How much do the electrons of Th⁴⁴⁺ repel?

Th⁴⁴⁺ (palladium-like thorium) has 46 electrons and a fixed nucleus, with H = Σᵢ(−½∇ᵢ² − 90/rᵢ) + W (continuum, nonrelativistic, atomic units), where W sums 1/rᵢⱼ over 1035 pairs. Bound ⟨W⟩ and ⟨Σ1/rᵢ⟩ in an exact ground state, of energy E.

Bounds are rounded outwards (lower ones down, upper ones up). The gap and percentages come from the printed numbers.

The Hartree–Fock determinant [Kr] 4d¹⁰ ¹S gives E ≤ −23142. So for any number t, a lower bound L on H + tW gives, in the ground state, t⟨W⟩ ≥ L − E ≥ L + 23142. Smearing the 46 electrons to Gaussians of width s lowers their repulsion, and their difference from a screening charge (charges q shaped like exp(−r²/a²)) has a positive Coulomb energy. Dropping that square gives Onsager's inequality W ≥ Σᵢu(rᵢ) − D, with u(r) = maxₛ[Σq erf(r/√(a² + s²))/r − 1/(√(2π)s)] and D = ΣΣqq′/√(π(a² + a′²)). That leaves independent electrons, whose lowest levels we add up. At t = 0, (q, a) = (1.6, 0.016), (5.4, 0.044), (16.2, 0.11), (22.7, 0.29) gives D ≤ 5243.95 (the unrounded sum of self-energies near 63.8, 264, 952, 709 and cross terms near 208, 263, 141, 833, 472, 1338). At a few radii, with one term for each Gaussian and the smeared electron's self-energy last, adding the terms as rounded:

r | best s | u(r) | screened charge 90 − ru
0.01 | 0.012 | 83 + 131 + 165 + 88 − 33 = 434 | 85.7
0.02 | 0.014 | 65 + 124 + 163 + 88 − 28 = 412 | 81.8
0.05 | 0.023 | 31.6 + 91.3 + 152.5 + 87.2 − 17.3 = 345.3 | 72.7
0.1 | 0.037 | 16.0 + 53.2 + 125.9 + 84.3 − 10.8 = 268.6 | 63.1
0.2 | 0.066 | 8.0 + 27.0 + 78.8 + 74.7 − 6.0 = 182.5 | 53.5
0.5 | 0.17 | 3.20 + 10.80 + 32.38 + 43.79 − 2.35 = 87.82 | 46.1
1 | 0.42 | 1.60 + 5.40 + 16.18 + 22.57 − 0.95 = 44.80 | 45.2

Lower bounds on the filled levels of −½∇² − 90/r + u are 1s² −3631.25, 2s² −693.95, 2p⁶ −675.19, 3s² −229.35, 3p⁶ −220.13, 3d¹⁰ −202.60, 4s² −103.22, 4p⁶ −98.93, 4d¹⁰ −91.04, so E ≥ −18217.44 − 5243.95 ≥ −23462. That gap, 320 or 1.4% of the upper bound's size, gets divided by t, so t can't be small, while a large t distorts the atom.

The ground state's kinetic energy is |E| (virial theorem), so rescaling it gives the sharper 2|E| − t⟨W⟩ ≤ 2√(|E||L|). As |E| − √(|E||L|) grows with |E| here, 23142 may stand for |E|. The table shows both versions.

t | L | ⟨W⟩, plain | ⟨W⟩, rescaled
−1 | −28857 | ≤ 5715 | ≤ 5400
−0.95 | −28561 | ≤ 5705 | ≤ 5405
−0.7 | −27123 | ≤ 5688 | ≤ 5462
−0.5 | −26021 | ≤ 5758 | ≤ 5590
−0.3 | −24963 | ≤ 6070 | ≤ 5956
−0.15 | −24200 | ≤ 7054 | ≤ 6975
0.15 | −22750 | ≥ 2613 | ≥ 2624
0.3 | −22065 | ≥ 3590 | ≥ 3632
0.5 | −21195 | ≥ 3894 | ≥ 3979
0.7 | −20375 | ≥ 3952 | ≥ 4078
1 | −19250 | ≥ 3892 | ≥ 4071
1.5 | −17785 | ≥ 3571 | ≥ 3806

At t = −1, the repulsion is gone, and L = −90²(2/2 + 8/8 + 18/18 + 18/32). Hence ⟨W⟩ ≤ 2(23142 − √(23142 × 28857))/(−1) ≤ 5400.

At t = 0.7, with u and D multiplied by 1.7, (q, a) = (1.7, 0.017), (6.4, 0.049), (17.2, 0.14), (20.3, 0.41) gives 1.7D ≤ 7331.57 (the unrounded sum of self-energies near 115, 567, 1433, 682 and cross terms near 402, 398, 161, 1424, 604, 1546) and, per electron, the lower bounds 1s² −3415.87, 2s² −533.38, 2p⁶ −505.28, 3s² −119.07, 3p⁶ −106.74, 3d¹⁰ −83.23, 4s² −30.81, 4p⁶ −26.28, 4d¹⁰ −18.29, so H + tW ≥ −13043.26 − 7331.57 ≥ −20375. Hence ⟨W⟩ ≥ 2(23142 − √(23142 × 20375))/0.7 ≥ 4078.

So 4078 ≤ ⟨W⟩ ≤ 5400, around the determinant's 5088. The width is 26% of that value and 4.1 times the energy gap, and rescaling removed 24% of the plain interval. The virial theorem also gives 90⟨Σ1/rᵢ⟩ = ⟨W⟩ + 2|E|, so ⟨Σ1/rᵢ⟩ is between (4078 + 46284)/90 ≥ 559 and (5400 + 46924)/90 ≤ 582. The determinant has 2 × 89.4 + 2 × 21.2 + 6 × 21.2 + 2 × 8.4 + 6 × 8.4 + 10 × 8.3 + 2 × 4.1 + 6 × 4.1 + 10 × 3.9 ≈ 570, subshell by subshell. The ratio of repulsion to nuclear attraction, ⟨W⟩/(⟨W⟩ + 2|E|), lies between 0.079 and 0.105.